Bounds on the charge gap of dodecahexaene in the Hubbard model

The molecule is C₁₂H₁₄, with the SMILES C=CC=CC=CC=CC=CC=C. Its 12 carbons, numbered in that order, have one π orbital each, and the 11 bonds are 1–2–…–12. The Hamiltonian is H = −t Σ hᵢⱼ + U Σ nᵢ↑nᵢ↓, where hᵢⱼ = Σσ (c†ᵢσ cⱼσ + h.c.) hops along a bond. Here t = 1 and U = 3, so energies are in units of t.

E(N) is the lowest energy of this finite lattice model with N π electrons and any spin. We bound Δ = E(13) + E(11) − 2E(12), the model's ionization energy less its electron affinity.

Bounds are rounded outwards (lower ones down, upper ones up). Differences and percentages come from the printed numbers.

The Hückel levels are ±1.942, ±1.771, ±1.497, ±1.136, ±0.709 and ±0.241, so 12 free electrons close a shell below a gap of 0.482. Atom by atom, the frontier orbitals are (0.39, 0.09, −0.37, −0.18, 0.32, 0.26, −0.26, −0.32, 0.18, 0.37, −0.09, −0.39) at −0.241 and (0.39, −0.09, −0.37, 0.18, 0.32, −0.26, −0.26, 0.32, 0.18, −0.37, −0.09, 0.39) at 0.241. The graph is bipartite, so particle–hole symmetry gives E(13) = E(11) + 3.

energy | N = 11 | N = 12 | N = 13 | second difference
free electrons | −14.351 | −14.592 | −14.351 | 0.482
least interaction energy | 0 | 0 | 3 | 3
best determinant found (upper bounds) | −7.407 | −6.601 | −4.407 | 1.388
Lanczos vector (upper bounds) | −8.777 | −7.844 | −5.777 | 1.134

The Lanczos vectors have spins 1/2, 0 and 1/2. To prove Δ > 0, lower bounds on E(11) and E(13) must add up to more than 2×(−7.844) = −15.688. For each N we minimize ⟨H⟩ over moments for which ⟨A†B⟩ is a positive semidefinite matrix and ⟨A†(Σnᵢ − N)⟩ = 0, averaging over the symmetry (1↔12, 2↔11, 3↔10, 4↔9, 5↔8, 6↔7), and verify the dual solution in interval arithmetic. For N = 11 and 13 every multiplet has a member with total Sᶻ = ½, so that is fixed too. Rung 0 draws A and B from 1, cᵢσ, nᵢ, nᵢ↑nᵢ↓, cᵢ↑cᵢ↓ and the spins Sᵢ, and each later rung adds a family, all together with adjoints, spin-rotated images and i ↔ j.

rung | added | most moments | seconds | E(11) ≥ | E(12) ≥ | E(13) ≥ | Δ ≥ | Δ ≤
0 | – | 468 | 0.5 | −14.352 | −14.593 | −11.352 | −10.016 | 14.632
1 | nᵢ↓cᵢ↑ on the 12 atoms | 672 | 0.8 | −9.750 | −8.722 | −6.750 | −0.812 | 2.890
2 | Sᶻᵢcⱼ↑ + S⁻ᵢcⱼ↓ on the 11 bonds | 1347 | 3.8 | −9.278 | −8.251 | −6.278 | 0.132 | 1.948
3 | Sᶻᵢcₖ↑ + S⁻ᵢcₖ↓ on the 10 pairs i, k two bonds apart | 2340 | 18 | −9.135 | −8.098 | −6.135 | 0.418 | 1.642
4 | c†ⱼ↓cᵢ↑cᵢ↓ on the 11 bonds | 3694 | 57 | −9.107 | −8.087 | −6.107 | 0.474 | 1.620

Rung 2 is the first to prove Δ > 0. By the last, 12 electrons are favoured over both 11 and 13 for every chemical potential between −7.844 + 9.107 = 1.263 and −6.107 + 7.844 = 1.737. The last brackets on the three energies are 0.330, 0.243 and 0.330 wide, which makes that on Δ 1.146 wide, or 101% of the trial states' |Δ|.

Rung 3 gives these bounds when it is told less about the sector.

rung 3 with | E(11) ≥ | E(12) ≥ | E(13) ≥ | Δ ≥ | Δ ≤
no condition on Sᶻ | −9.175 | −8.098 | −6.175 | 0.338 | 1.642
only ⟨Σnᵢ⟩ = N | −9.175 | −8.098 | −6.175 | 0.338 | 1.642

These are some of the last rung's uncertified moments, with the symmetry-averaged trial states' in brackets.

moment | N = 11 | N = 12 | N = 13
⟨n₁⟩ | 0.937 (0.945) | 1.000 (1.000) | 1.063 (1.055)
⟨n₂⟩ | 0.941 (0.956) | 1.000 (1.000) | 1.059 (1.044)
⟨n₃⟩ | 0.906 (0.904) | 1.000 (1.000) | 1.094 (1.096)
⟨n₄⟩ | 0.911 (0.919) | 1.000 (1.000) | 1.089 (1.081)
⟨n₅⟩ | 0.901 (0.885) | 1.000 (1.000) | 1.099 (1.115)
⟨n₆⟩ | 0.905 (0.891) | 1.000 (1.000) | 1.095 (1.109)
Σ⟨nᵢ↑nᵢ↓⟩ | 1.132 (1.265) | 1.456 (1.518) | 2.132 (2.265)

For other values of U rung 3 gives:

U | E(11) | E(12) | E(13) | Δ ≥ | trial Δ | Δ ≤
1 | [−12.138, −12.071] | [−11.897, −11.840] | [−11.138, −11.071] | 0.404 | 0.538 | 0.652
2 | [−10.431, −10.224] | [−9.761, −9.593] | [−8.431, −8.224] | 0.324 | 0.738 | 1.074
4 | [−8.151, −7.670] | [−6.817, −6.526] | [−4.151, −3.670] | 0.750 | 1.712 | 2.294
8 | [−5.929, −5.255] | [−3.965, −3.728] | [2.071, 2.745] | 3.598 | 4.946 | 5.420
16 | [−4.346, −3.677] | [−2.062, −1.943] | [11.654, 12.323] | 11.194 | 12.532 | 12.770